Rydberg blockade on a king's graph with vacancies (30 atoms), at detuning Δ = 6

30 atoms sit on a square grid of spacing 1 (dots are empty):
  1  .  2  3  4  5
  .  6  7  8  9 10
 11 12 13  . 14  .
 15  . 16 17 18 19
 20 21 22 23 24 25
 26 27 28  . 29 30
A radius of 1.6 blockades 75 pairs. No such pair may be doubly excited. In units of half the Rabi frequency, H = −Σ σˣᵢ − Δk on the allowed configurations, where k counts excited atoms and Δ = 6. Bound the lowest energy E₀.

Bounds, including those on Hψ/ψ, ⟨k⟩ and the cliques' levels, are rounded outwards (lower ones down, upper ones up). Widths come from the printed bounds.

Keeping the blockade only inside the cliques {1,6}, {2,3,7,8}, {4,5,9,10}, {11,12,15}, {13,16,17}, {14,18,19}, {20,21,26,27}, {22,23,28}, {24,25,29,30} enlarges the space, which can only lower the energy. Each clique is then a superatom whose drive grows as √size, with lowest level −(6 + √(36 + 4×4))/2 > −6.606, −(6 + √(36 + 4×3))/2 > −6.465 and −(6 + √(36 + 4×2))/2 > −6.317, so E₀ ≥ −4×6.606 − 4×6.465 − 6.317 = −58.601.

Off-diagonal elements are ≤ 0, so E₀ ≥ min Hψ/ψ for any ψ > 0 (Barta). The N(k) configurations with k excitations leave at most F(k) atoms free to be excited. Take ψ = 1.65ᵏ. Then Hψ/ψ (last column) is lowest for an excited set that leaves the most free:
k | N | such a set | its free atoms | F | −k/1.65 − 6k − 1.65F ≥
0 | 1 | {} | {1…30} | 30 | −49.5
1 | 30 | {1} | {2,3,4,5,7…30} | 28 | −52.81
2 | 360 | {1,11} | {2,3,4,5,7,8,9,10,13,14,16…30} | 25 | −54.47
3 | 2240 | {1,2,11} | {4,5,9,10,13,14,16…30} | 21 | −54.47
4 | 7867 | {1,2,11,13} | {4,5,9,10,14,18…30} | 18 | −56.13
5 | 16,051 | {1,11,16,20,28} | {2,3,4,5,7,8,9,10,14,18,19,24,25,29,30} | 15 | −57.79
6 | 19,095 | {1,2,4,11,13,14} | {20…30} | 11 | −57.79
7 | 12,891 | {1,2,11,13,19,23,30} | {4,5,9,10,20,21,26,27} | 8 | −59.45
8 | 4512 | {1,2,4,11,13,14,20,22} | {24,25,29,30} | 4 | −59.45
9 | 624 | {1,2,4,11,13,14,20,22,24} | {} | 0 | −59.46
So this ψ gives E₀ ≥ −59.46. From above, ψ = 4.7ᵏ weights the rows by N×22.09ᵏ, mostly k = 7 (3.1%), k = 8 (23.8%) and k = 9 (72.9%). The unrounded weights give ⟨k⟩ ≥ 8.693, so E₀ ≤ −(6 + 2/4.7)⟨k⟩ ≤ −55.85.

Now let ψ be any function of k. Barta gives E₀ ≥ −59.4 if every ratio r(k) = ψ(k+1)/ψ(k) has F(k)r(k) ≤ 59.4 − 6k − k/r(k−1). Rounding each down:
  r(0) = 59.4/30 → 1.98
  r(1) = (59.4 − 6 − 1/1.98)/28 → 1.889
  r(2) = (59.4 − 12 − 2/1.889)/25 → 1.853
  r(3) = (59.4 − 18 − 3/1.853)/21 → 1.894
  r(4) = (59.4 − 24 − 4/1.894)/18 → 1.849
  r(5) = (59.4 − 30 − 5/1.849)/15 → 1.779
  r(6) = (59.4 − 36 − 6/1.779)/11 → 1.82
  r(7) = (59.4 − 42 − 7/1.82)/8 → 1.694
  r(8) = (59.4 − 48 − 8/1.694)/4 → 1.669
and finally 59.4 − 54 − 9/1.669 ≈ 0.0075 ≥ 0. This is a tridiagonal eigenproblem with squared off-diagonals (k+1)F(k) = 30, 56, 75, 84, 90, 90, 77, 64, 36. Rayleigh's upper bound replaces F(k) by its mean (k+1)N(k+1)/N(k), giving 30, 2²×360/30 ≈ 48.0, 3²×2240/360 ≈ 56.0, 4²×7867/2240 ≈ 56.2, 5²×16051/7867 ≈ 51.0, 6²×19095/16051 ≈ 42.8, 7²×12891/19095 ≈ 33.1, 8²×4512/12891 ≈ 22.4, 9²×624/4512 ≈ 11.2.

Barta's and Rayleigh's bounds, each optimized separately, with parameters counted after symmetry and widths relative to the 2.9145 that driving provably gains below −54:
  ψ(k), from the two tridiagonal eigenvalues (9 parameters): [−59.3955, −55.8655], 121%
  a factor per excited atom (30 parameters, 2 s): [−58.4724, −56.7889], 58%
  × a function of k (38 parameters, 6 s): [−58.4017, −56.7893], 55%
  × a factor per free atom (64 parameters, 27 s): [−57.1436, −56.9010], 8.3%
  eigenvector (all 63,671 configurations, 1 s): [−56.9146, −56.9145]

Eigenvectors also give E₀ ≥ −54.7782 at Δ = 5.75 and −59.0589 at 6.25. By concavity in Δ, the ground state's ⟨k⟩ lies between 4(56.9145 − 54.7782) = 8.5452 and 4(59.0589 − 56.9145) = 8.5776. So a measurement finds one of the 624 maximum independent sets with probability ≥ ⟨k⟩ − 8 ≥ 0.5452 (numerically 0.64).